Random isotopes in a harmonic diamond lattice: the zero-point energy

Atoms of mass 1 on an infinite diamond lattice move in three dimensions. A spring along the unit vector d costs ½K(d·(x_i − x_j))², with K = 4 to first neighbours (2 springs per atom) and K = 1 to second neighbours (6 springs per atom). Independently, with probability 3/4, each atom has its mass multiplied by 4.
Bound the quantum ground-state energy per atom, e, with ħ = 1.

Bounds and ranges, including those in percent, are rounded outwards (lower ends down, upper ends up). Gaps and other percentages come from the printed bounds.

Let ξ = 1 or 1/4 be the factor on an atom's inverse mass, so that ξ_k = ⟨ξᵏ⟩ = 7/16, 19/64, 67/256, 259/1024. With D the force-constant matrix in mass-weighted coordinates, e = ½ tr √D per atom. This is 4.35298 to 4.35410 if every ξ = 1, and 2.17649 to 2.17705 if every ξ = 1/4. It is jointly concave in the ξ's and, as a trace norm, jointly convex in their square roots. By Jensen's inequality, the uniform crystal with ξ = 7/16 gives e ≤ 2.8800, and that with ξ = 25/64 = ⟨√ξ⟩² gives e ≥ 2.7206. The latter is also the energy of two pure domains, up to rounding.

At most μ₀ = 3 modes per atom can have ω > 0. The moments μ_k = tr Dᵏ per atom are sums over closed walks on the atoms. Staying has the matrix weight Σ K ddᵀ/m, and stepping along a spring −K ddᵀ/m. Using one atom j times brings a factor ξ_j:
μ₁ = 28ξ₁ = 49/4
μ₂ = (784/3)ξ₂ + 76ξ₁² = 17689/192
μ₃ = (21952/9)ξ₃ + 2128ξ₁ξ₂ − 122ξ₁³ ≈ 904.5354
μ₄ = (614656/27)ξ₄ + (238336/9)ξ₁ξ₃ + (128492/9)ξ₂² − 2776ξ₁²ξ₂ + (539/3)ξ₁⁴ ≈ 9897.299

Now 2e sums ω over the modes, and μ_k sums ω²ᵏ. By Hölder's inequality, e ≤ ½√(μ₀μ₁) ≤ 3.0311 and e ≥ ½√(μ₁³/μ₂) ≥ 2.2334. Polynomials that are nonnegative for ω ≥ 0 and have no odd power beyond ω, summed over the modes, do better:
(ω − 1.5)²(ω − 3.5)²(ω² + 10ω + 30.25) = ω⁶ − 34.25ω⁴ + 576.4375ω² − 1312.5ω + 833.765625 ≥ 0, so 2625e ≤ 833.765625μ₀ + 576.4375μ₁ − 34.25μ₂ + μ₃, or e ≤ 2.7855.
ω(ω − 2)²(ω − 3.5)²(596ω³ + 6556ω² + 25589ω + 37268) = 596ω⁸ − 20154ω⁶ + 246757.25ω⁴ − 1615775ω² + 1826132ω ≥ 0, so 3652264e ≥ 1615775μ₁ − 246757.25μ₂ + 20154μ₃ − 596μ₄, or e ≥ 2.5711.

Such polynomials with n double roots need the moments up to μ_2n, and the best roots are Gauss nodes. The moments are exact, from an expansion in the fluctuations of ξ with the listed number of terms.
n | μ_2n/μ_(2n−1) | terms | e ≥ | e ≤ | gap/upper bound | seconds from n − 1 to n
2 | 10.9 | 13504 | 2.588 | 2.780 | 6.9% | 0.04
3 | 11.9 | 208060 | 2.658 | 2.750 | 3.3% | 0.7
4 | 12.5 | 2968116 | 2.6991 | 2.7349 | 1.3% | 13
The moments haven't caught up with the lower bound from uniform crystals, and 2.7206 ≤ e ≤ 2.7349.

The random mixture lies at most 0.53% above two pure domains. At other probabilities, with n = 3 or the domains for the lower bound:
probability | μ₁ | μ₂ | e ≥ | e ≤ | excess over domains
0.1 | 25.9 | 301.86 | 4.1353 (domains) | 4.1501 | at most 0.36%
0.25 | 22.75 | 48049/192 | 3.8088 (domains) | 3.8307 | at most 0.58%
0.5 | 17.5 | 8089/48 | 3.2647 (domains) | 3.2930 | at most 0.87%
0.9 | 9.1 | 48.861 | 2.3941 (domains) | 2.4135 | at most 0.81%